Contact forces on a line: energy bounds for AAAABC with masses 2 : 3 : 6

Particles on a continuous line, at zero total momentum, have H = Σpᵢ²/2mᵢ − Σgᵢⱼ δ(xᵢ − xⱼ), with ħ = 1, masses m_A = 2, m_B = 3 and m_C = 6, and couplings g_AA = 1, g_AB = 2, g_AC = 4 and g_BC = 4. Like particles are bosons. Bound the bottom E of the spectrum of AAAABC, and test its stability.

Bounds given as decimals are rounded outwards (lower ones down, upper ones up), and decimal values of ε down. Percentages come from the printed numbers.

Pairs. If the kinetic energy is shared out as Σaᵢⱼpᵢⱼ², with pᵢⱼ conjugate to xᵢ − xⱼ, each attractive pair contributes at least −g²/4a. With μ the reduced mass, the naive a = 1/(10μ) drops the pairs' overall motion, and Hall and Post's a = (mᵢ + mⱼ)/(2μΣm) does not. Their optimized version also mixes spectators' momenta into each pᵢⱼ (particles are numbered alphabetically). Percentages are gaps to the best upper bound, relative to its size.
The attractive pairs AA, AB, AC and BC get a = (1/10, 1/12, 1/15, 1/20) and E ≥ 6 × (−5/2) + 4 × (−12) + 4 × (−60) − 80 = −383 (185%), or a = (2/17, 25/204, 8/51, 9/68) and E ≥ 6 × (−17/8) + 4 × (−204/25) + 4 × (−51/2) − 272/9 ≥ −177.7 (32%). With p₁₂ = (p₁ − p₂)/2, p₁₅ = (p₁ − p₅)/2 − (9/59)(p₂ + p₃ + p₄) − (17/118)p₆, p₁₆ = (p₁ − p₆)/2 − (15/47)(p₂ + p₃ + p₄) − (29/94)p₅ and p₅₆ = (p₅ − p₆)/2 − (1/5)(p₁ + p₂ + p₃ + p₄), the shares can be a = (0.06570, 0.1141, 0.2022, 0.1624), rounded down, and E ≥ −161.7 (20%).

Orderings. Cut space into the orderings of the particles, and split each contact's g into shares y and y′ for the two orderings that meet there. In one ordering, give the particles numbers u that step up by y from left to right. Completing the squares |∂ᵢΨ + 2mᵢuᵢΨ|², with Σmu shifted to 0, absorbs those shares and leaves the energy ε = −2[Σmu² − (Σmu)²/Σm], so E ≥ min ε. One choice is y = g/2. Another is Barta's, 2mᵢuᵢ = −∂ᵢ ln ψ for ψ = exp(−Σκᵢⱼ|xᵢ − xⱼ|) with κ = μg, and then ε is ψ's local energy. Mirror images are counted together.
Here κ = 1 (AA), 12/5 (AB), 6 (AC) and 8 (BC).
ordering | ε for y = g/2 | 2mu from ψ | its ε
AAAABC | −1726/17 | −57/5, −47/5, −37/5, −27/5, 8/5, 32 | −4033/25
AAAACB | −2038/17 | −57/5, −47/5, −37/5, −27/5, 16, 88/5 | −3713/25
AAABAC | −2155/17 | −57/5, −47/5, −37/5, −16/5, −3/5, 32 | −777/5
AAABCA | −2155/17 | −57/5, −47/5, −37/5, −16/5, 20, 57/5 | −679/5
AAACAB | −2491/17 | −57/5, −47/5, −37/5, 4, 33/5, 88/5 | −3303/25
AAACBA | −2311/17 | −57/5, −47/5, −37/5, 4, 64/5, 57/5 | −647/5
AABAAC | −2059/17 | −57/5, −47/5, −8, −13/5, −3/5, 32 | −3809/25
AABACA | −2575/17 | −57/5, −47/5, −8, −13/5, 20, 57/5 | −3319/25
AABCAA | −2350/17 | −57/5, −47/5, −8, 8, 47/5, 57/5 | −3129/25
AACAAB | −2423/17 | −57/5, −47/5, −8, 23/5, 33/5, 88/5 | −3193/25
AACABA | −2687/17 | −57/5, −47/5, −8, 23/5, 64/5, 57/5 | −125
ABAAAC | −1903/17 | −57/5, −64/5, −23/5, −13/5, −3/5, 32 | −761/5
ABAACA | −2395/17 | −57/5, −64/5, −23/5, −13/5, 20, 57/5 | −663/5
ACAAAB | −2155/17 | −57/5, −20, 13/5, 23/5, 33/5, 88/5 | −3383/25
BAAAAC | −1687/17 | −88/5, −33/5, −23/5, −13/5, −3/5, 32 | −3873/25
Halving is limited by AACABA, where u = (0, 1/2, 5/2, 9/2, 11/2, 13/2) and E ≥ −2[1015/4 − (109/2)²/17] = −2687/17 (17%). Barta's choice is limited by AAAABC, and gives E ≥ −4033/25 (20%).

Best shares. Maximizing min ε, with y + y′ ≥ g at each contact, is a convex problem, whose solution is rounded here. The last column compares its multipliers with the orderings' probabilities in the best one-term trial state, each rounded so that they add up to 1.
ordering | y | ε | probability
AAAABC | 0.5, 0.5, 0.5, 1.404, 2.19 | −134.9 | 0.037 / 0.034
AAAACB | 0.5, 0.5, 0.5, 2.358, 1.81 | −134.8 | 0.061 / 0.058
AAABAC | 0.5, 0.5, 1.163, 0.596, 2.407 | −134.8 | 0.038 / 0.035
AAABCA | 0.5, 0.5, 1.235, 2.1, 1.593 | −134.9 | 0.089 / 0.090
AAACAB | 0.5, 0.5, 2.057, 1.642, 1.106 | −134.9 | 0.075 / 0.074
AAACBA | 0.5, 0.5, 2.117, 1.9, 0.894 | −134.8 | 0.110 / 0.111
AABAAC | 0.5, 0.946, 0.837, 0.5, 2.437 | −134.8 | 0.036 / 0.034
AABACA | 0.5, 1.001, 0.765, 2.14, 1.563 | −134.9 | 0.085 / 0.087
AABCAA | 0.5, 1.067, 2, 1.86, 0.5 | −134.9 | 0.121 / 0.128
AACAAB | 0.5, 1.771, 1.943, 0.5, 1.169 | −134.9 | 0.071 / 0.072
AACABA | 0.5, 1.818, 1.883, 0.933, 0.831 | −134.9 | 0.104 / 0.108
ABAAAC | 0.745, 1.054, 0.5, 0.5, 2.469 | −134.9 | 0.031 / 0.028
ABAACA | 0.785, 0.999, 0.5, 2.182, 1.531 | −134.8 | 0.073 / 0.073
ACAAAB | 1.494, 2.229, 0.5, 0.5, 1.215 | −134.9 | 0.049 / 0.049
BAAAAC | 1.255, 0.5, 0.5, 0.5, 2.506 | −134.9 | 0.020 / 0.019
So E ≥ −134.9, and with six decimals in y, E ≥ −134.82 (0.16%, 0.1 s).

Upper bounds. The state exp(−Σ c × gap between neighbours) is continuous if each rate c depends only on the two groups that the gap separates, and an ordering then has weight Π1/c, as does its mirror image.
Barta's ψ has c = 57/5 (A|AAABC), 88/5 (B|AAAAC), 32 (C|AAAAB), 104/5 (AA|AABC), 121/5 (AB|AAAC), 157/5 (AC|AAAB), 168/5 (BC|AAAA), 141/5 (AAA|ABC) and 144/5 (AAB|AAC), and the weighted mean of its ε gives E ≤ −134.3. Rates (12, 18, 31, 21, 25, 31, 32, 28, 29) give −134.44, and a sum of six such terms gives −134.61 (10 s).

Result. The same method bounds the fragments, whose energies are the break-up thresholds. For the whole cluster, −134.82 ≤ E ≤ −134.61. The thresholds obey E(AAABC) ≥ −96.37, E(AAAAC) ≥ −72.81, E(AABC) + E(AA) ≥ −64.58 and E(AAAC) + E(AB) ≥ −50.32, and the rest are no lower than the last, so AAAABC is stable by at least 38.